Weighted Anderson clusters for the spin-(½, 1, 1) Heisenberg chain with pendant triangles

Each cell n ∈ ℤ has spins aₙ, bₙ and cₙ of lengths ½, 1 and 1 (ħ = 1), and

H = Σₙ [aₙ·aₙ₊₁ + aₙ·bₙ + aₙ·cₙ − 1.5 bₙ·cₙ].

Bound the ground-state energy per cell, e, by sharing each coupling among its copies in a finite cluster, equally and then optimally.

Gaps and percentage ranges come from the printed, rounded bounds, and the ranges are rounded outwards (lower ends down, upper ends up).

If the translates of K add up to H, then e is at least K's lowest level. All bounds are verified and rounded outwards. On the consecutive sites a₁, b₁, c₁, a₂ (written a₁…a₂), equal shares give

K = a₁·a₂ + a₁·b₁ + a₁·c₁ − (3/2) b₁·c₁.

For total spin 2, with a₁ + b₁ and a₁ + b₁ + c₁ of lengths (½, 3/2), (3/2, 3/2) or (3/2, 5/2), the matrix is [[−9/4, −9√5/10, −√5/5], [−9√5/10, 27/20, −1/5], [−√5/5, −1/5, −17/20]]. The sectors of K begin at 0.75 for total spin 0 (2 multiplets), −2.75 for 1 (4), −3.25 for 2 (3) and −0.25 for 3 (1). So e ≥ −3.25.

On a₁…a₃, equal shares give

K = (1/2) (a₁·a₂ + a₂·a₃ + a₁·b₁ + a₂·b₂ + a₁·c₁ + a₂·c₂) − (3/4) (b₁·c₁ + b₂·c₂).

The lowest sectors of K begin at −3.2232 for total spin ½ (30 multiplets), −3.201 for 3/2 (42), −3.161 for 5/2 (34) and −3.098 for 7/2 (18). So e ≥ −3.224.

The lowest multiplet has ⟨a₁·a₂⟩ = −0.24 and ⟨a₂·a₃⟩ = −0.35; ⟨a₁·b₁⟩ = −0.739 and ⟨a₂·b₂⟩ = −0.690; ⟨a₁·c₁⟩ = −0.739 and ⟨a₂·c₂⟩ = −0.690. To first order, moving part of a positive coupling to a copy with a higher mean raises the level. Optimizing and rounding gives

K = 0.5 a₁·a₂ + 0.5 a₂·a₃ + a₂·b₂ + a₂·c₂ − 0.75 b₁·c₁ − 0.75 b₂·c₂.

The lowest sectors of K begin at −3.204 for total spin ½, −3.204 for 3/2, −(15 + √113)/8 ≈ −3.204 for 5/2, −(15 + √113)/8 ≈ −3.204 for 7/2 and −(15 + √113)/8 ≈ −3.204 for 9/2. So e ≥ −3.204. This cluster's −3.202 in the table below uses the shares before rounding.

Matrix-product states of bond dimension χ give e ≤ −3.148 (χ = 2), −3.158 (χ = 4), −3.165 (χ = 8), −3.167 (χ = 16) and −3.168 (χ = 32 to 48). For 9 of the 16 clusters tried, picked by their results, the table has the lower bound with equal shares, that level's total spin, and the bound with optimized shares. A gap is the distance to −3.168 as a fraction of |e| ≈ 3.168.

cluster | spins | states | equal shares | total spin | gap | optimized | gap | time
a₁…a₂ | 4 | 36 | −3.25 | 2 | 2.6% | −3.25 | 2.6% | 0.01 s
c₁…a₃ | 5 | 108 | −3.25 | degenerate | 2.6% | −3.25 | 2.6% | 0.01 s
a₁…c₂ | 6 | 324 | −3.25 | 0 | 2.6% | −3.25 | 2.6% | 0.01 s
a₁…a₃ | 7 | 648 | −3.224 | ½ | 1.8% | −3.202 | 1.1% | 0.1 s
a₁…b₃ | 8 | 1944 | −3.271 | ½ | 3.3% | −3.200 | 1.0% | 0.3 s
c₁…a₄ | 8 | 1944 | −3.224 | degenerate | 1.8% | −3.202 | 1.1% | 0.2 s
b₁…c₃ | 8 | 2916 | −3.25001 | 2 | 2.6% | −3.25001 | 2.6% | 0.02 s
a₁…c₃ | 9 | 5832 | −3.200 | 3/2 | 1.0% | −3.188 | 0.63% | 0.3 s
a₁…a₄ | 10 | 11664 | −3.200 | 2 | 1.0% | −3.184 | 0.51% | 2 s

So −3.184 ≤ e ≤ −3.168. The lower bound comes from the row a₁…a₄, whose shares are listed below. The cluster b₁…c₃, which cuts a₁·a₂, a₁·b₁, a₁·c₁ on the left and a₃·a₄ on the right, leaves an optimized gap of 0.08201, which is 2.6 times the 0.032 of a₁…b₃, which cuts a₀·a₁ on the left and a₃·a₄, a₃·c₃, b₃·c₃ on the right. On a₁…b₃ optimizing gains 0.071. With the rest kept equal, reweighting aₙ·aₙ₊₁, aₙ·bₙ and aₙ·cₙ alone recovers over 99.9% of the unrounded gain; bₙ·cₙ alone, under 0.1%.

On a₁…a₄, the rounded shares below, listed from left to right, prove e ≥ −3.184. At the optimum, some state of the lowest level gives all copies of a term one mean. The means are uncertified.

term | copies' means at equal shares | new shares | common mean at the optimum | trial state
aₙ·aₙ₊₁ | −0.23, −0.22, −0.35 | 0.42, 0.48, 0.1 | −0.243 | −0.221
aₙ·bₙ | −0.74, −0.72, −0.69 | 0.13, 0.62, 0.25 | −0.720 | −0.724
aₙ·cₙ | −0.74, −0.72, −0.69 | 0.13, 0.62, 0.25 | −0.720 | −0.724
bₙ·cₙ | 1.00, 1.00, 1.00 | −0.5, −0.5, −0.5 | 1.000 | 1.000

The classical energy is −2.75, so fluctuations deepen it by 15.2 to 15.8%. Linear spin-wave theory gives −3.1424, above [−3.184, −3.168].

With coupling J on bₙ·cₙ, the cluster a₁…a₃ has these rounded best shares. The upper bounds use χ ≤ 16.

J | equal-share bound | shares of aₙ·aₙ₊₁ | aₙ·bₙ | aₙ·cₙ | bₙ·cₙ | e ≥ | e ≤
−0.375 | −2.099 | 0.5, 0.5 | 0, 1 | 0, 1 | −0.1875, −0.1875 | −2.079 | −2.042
−0.75 | −2.474 | 0.5, 0.5 | 0, 1 | 0, 1 | −0.375, −0.375 | −2.454 | −2.417
−2.25 | −3.974 | 0.5, 0.5 | 0, 1 | 0, 1 | −1.125, −1.125 | −3.954 | −3.917
−3 | −4.724 | 0.5, 0.5 | 0, 1 | 0, 1 | −1.5, −1.5 | −4.704 | −4.667